Casimir bounds for spins 2 on a polyhedron of 6 triangles and 2 quadrilaterals

All 7 sites have spin s = 2. H = Σ J Sᵢ·Sⱼ over 13 bonds:
J = 2 on 3–4, 3–6, 3–7, 4–5, 4–7, 5–6, 5–7, 6–7
J = 1 on 1–2, 1–5, 1–6, 2–3, 2–4
Bound E₀, the lowest of its 78,125 energies, by splitting H into solvable pieces.

Bounds are rounded outwards (lower ones down, upper ones up). Gaps, the slack and its shares come from the printed numbers.

If H is a sum of pieces, E₀ is at least the sum of their lowest eigenvalues. S(A) sums the spins on the sites A, so S(A)² = Σ s(s+1) + 2Σ Sᵢ·Sⱼ. Two such spins of sizes a and b, coupled to c (written a ⊗ b → c), have S(A)·S(B) = [c(c+1) − a(a+1) − b(b+1)]/2. Images are under the 4 symmetries generated by (3 4)(5 6) and (1 2)(3 5)(4 6).

Minimizing each bond, E₀ ≥ −5×2×(2 + 1) − 8×2×2×(2 + 1) = −126. That would need S₃·S(2,4,6,7) = −4×6 = −24, below its minimum −18.

A star is a site with some of its neighbours. A linear program shares the couplings among stars:
  S₃·S(2,4,6,7) ≥ −2×(8 + 1) = −18; likewise S₄·S(2,3,5,7), S₅·S(1,4,6,7) and S₆·S(1,3,5,7)
  S₇·S(3,4,5,6) ≥ −2×(8 + 1) = −18
  S₁·S₂ ≥ −2×(2 + 1) = −6
Pairs in several pieces get their full J: 2×1 = 2 on 3–4, 3–6, 3–7 (and pairs equivalent by symmetry). So E₀ ≥ −4×18 − 18 − 6 = −96. No weights do better: ⟨Sᵢ·Sⱼ⟩ = −6 on 1–2; −4 on 1–5, 1–6, 2–3, 2–4, 3–4, 5–6; −5.5 on 3–6, 4–5; −4.5 on 3–7, 4–7, 5–7, 6–7 obeys all such inequalities at this energy. But it makes S(3,6,7)² = 18 + 2×(−5.5 − 2×4.5) = −11, below its minimum 0.

Adding triangles:
  0.5 S(1,5,6)² ≥ 0; likewise S(2,3,4)²
  0.25 S₃·S(4,6) ≥ −0.25×2×(4 + 1) = −2.5; likewise S₄·S(3,5), S₅·S(4,6) and S₆·S(3,5)
  0.25 S(3,4,7)² ≥ 0; likewise S(5,6,7)²
  0.75 S(3,6,7)² ≥ 0; likewise S(4,5,7)²
  S₁·S₂ ≥ −2×(2 + 1) = −6
Pairs in several pieces get their full J: 1 + 0.5 + 2×0.25 = 2 on 3–4; 1.5 + 2×0.25 = 2 on 3–6; 1.5 + 0.5 = 2 on 3–7 (and pairs equivalent by symmetry). Subtract the squares' s(s+1) terms, 9×6 = 54. So E₀ ≥ −4×2.5 − 6 − 54 = −70. Bicliques such as S(3,5)·S(4,6,7) gain nothing.

S(A)², S(B)² and S(A)·S(B) commute, so mixed pieces are solvable too, bonded or not:
  0.6 S₃·S(2,4,6,7) + 0.12 S(2,4,6,7)² is least at 2 ⊗ 5 → 3: 0.6×(−12) + 0.12×30 = −3.6 [4 images]
  0.92 S₇·S(3,4,5,6) + 0.4 S(3,4,5,6)² is least at 2 ⊗ 2 → 0: 0.92×(−6) + 0.4×6 = −3.12
  −0.24 S₃·S(1,5) + 0.08 S(1,5)² is least at 2 ⊗ 3 → 5: −0.24×6 + 0.08×12 = −0.48 [4 images]
  −0.48 S₇·S(1,2) + 0.5 S(1,2)² is least at 2 ⊗ 0 → 2: −0.48×0 + 0.5×0 = 0
  −0.8 S₃·S₅ ≥ −0.8×2×2 = −3.2; likewise S₄·S₆
Pairs in several pieces get their full J: 0.24 − 0.24 = 0 on 1–3; 0.6 + 0.24 + 0.16 = 1 on 1–5; 2×0.24 − 0.48 = 0 on 1–7; 0.8 + 2×0.6 = 2 on 3–4, 3–6; 0.8 + 2×0.24 − 2×0.24 − 0.8 = 0 on 3–5; 0.92 + 0.6 + 2×0.24 = 2 on 3–7 (and pairs equivalent by symmetry). Subtract the squares' s(s+1) terms, 5.16×6 = 30.96. So E₀ ≥ −4×3.6 − 3.12 − 4×0.48 − 2×3.2 − 30.96 = −56.8.

Any state's mean energy bounds E₀ from above. A collinear state with 2, 3, 5 down frustrates 1–6, 2–3, 4–7, 6–7 and gives −6×8 − 3×4 + 2×4 + 2×8 = −36. In a coupled state Sᵢ acts as gᵢS(A) (projection theorem), with g = 1 at first. Joining A to B adds the energy K times the product S(A)·S(B), where K = Σ J gᵢgⱼ over the bonds between them:
  Align S(3,5) to 4: g = 1/2.
  Align S(4,6) to 4: g = 1/2.
  S₁ with S₂, 2 ⊗ 2 → 0: product (0 − 6 − 6)/2 = −6, K = 1, energy −6.
  S(4,6) with S₇, 4 ⊗ 2 → 4: product (20 − 20 − 6)/2 = −3, K = 2×2×(1/2) = 2, energy −6; g scales by (20 − 3)/20 = 17/20 and 3/20.
  S(3,5) with S(4,6,7), 4 ⊗ 4 → 0: product (0 − 20 − 20)/2 = −20, K = 4×2×(17/40)×(1/2) + 2×2×(3/20)×(1/2) = 2, energy −40.
So E₀ ≤ −2×6 − 40 = −52, with S = 0.

method | certified E₀ | relative gap to −53.730
13 bonds | ≥ −126.000 | 135%
+ 63 stars | ≥ −96.000 | 79%
+ 6 triangles | ≥ −70.000 | 30%
+ 11 bicliques | ≥ −70.000 | 30%
12 pieces as above | ≥ −56.800 | 5.7%
SDP, ⟨O†O⟩ ≥ 0 for O linear in the spins (8 moments, <0.1 s) | ≥ −63.667 | 18%
SDP, O quadratic (79 moments, <0.1 s) | ≥ −54.718 | 1.8%
collinear | ≤ −36.000 | 33%
coupled | ≤ −52.000 | 3.2%
diagonalization (blocks ≤ 1260, 2 s) | −53.731 to −53.730 | 0

Uncertified ⟨Sᵢ·Sⱼ⟩, averaged over images, in the ground state (coupled state in brackets): −5.75 (−6.00) on 1–2, −1.01 (0.00) on 1–5, −3.73 (−4.25) on 3–4, −4.23 (−4.25) on 3–6, −1.51 (−1.50) on 3–7. The last split's slack, −53.73 + 56.8 = 3.07, divides among its pieces by how far their means in that state (from unrounded correlations) exceed their minima:
piece | mean | minimum | share with images
0.6 S₃·S(2,4,6,7) + 0.12 S(2,4,6,7)² | −3.296 | −3.6 | 40%
−0.24 S₃·S(1,5) + 0.08 S(1,5)² | −0.277 | −0.48 | 26%
−0.8 S₃·S₅ | −2.887 | −3.2 | 20%
−0.48 S₇·S(1,2) + 0.5 S(1,2)² | 0.22 | 0 | 7%
0.92 S₇·S(3,4,5,6) + 0.4 S(3,4,5,6)² | −2.93 | −3.12 | 6%
Rounding makes the shares total 99%.

Diagonalization finds S = 0 for the ground state. It puts other total spins, led by 1, above −53.031, so at least 0.699 higher.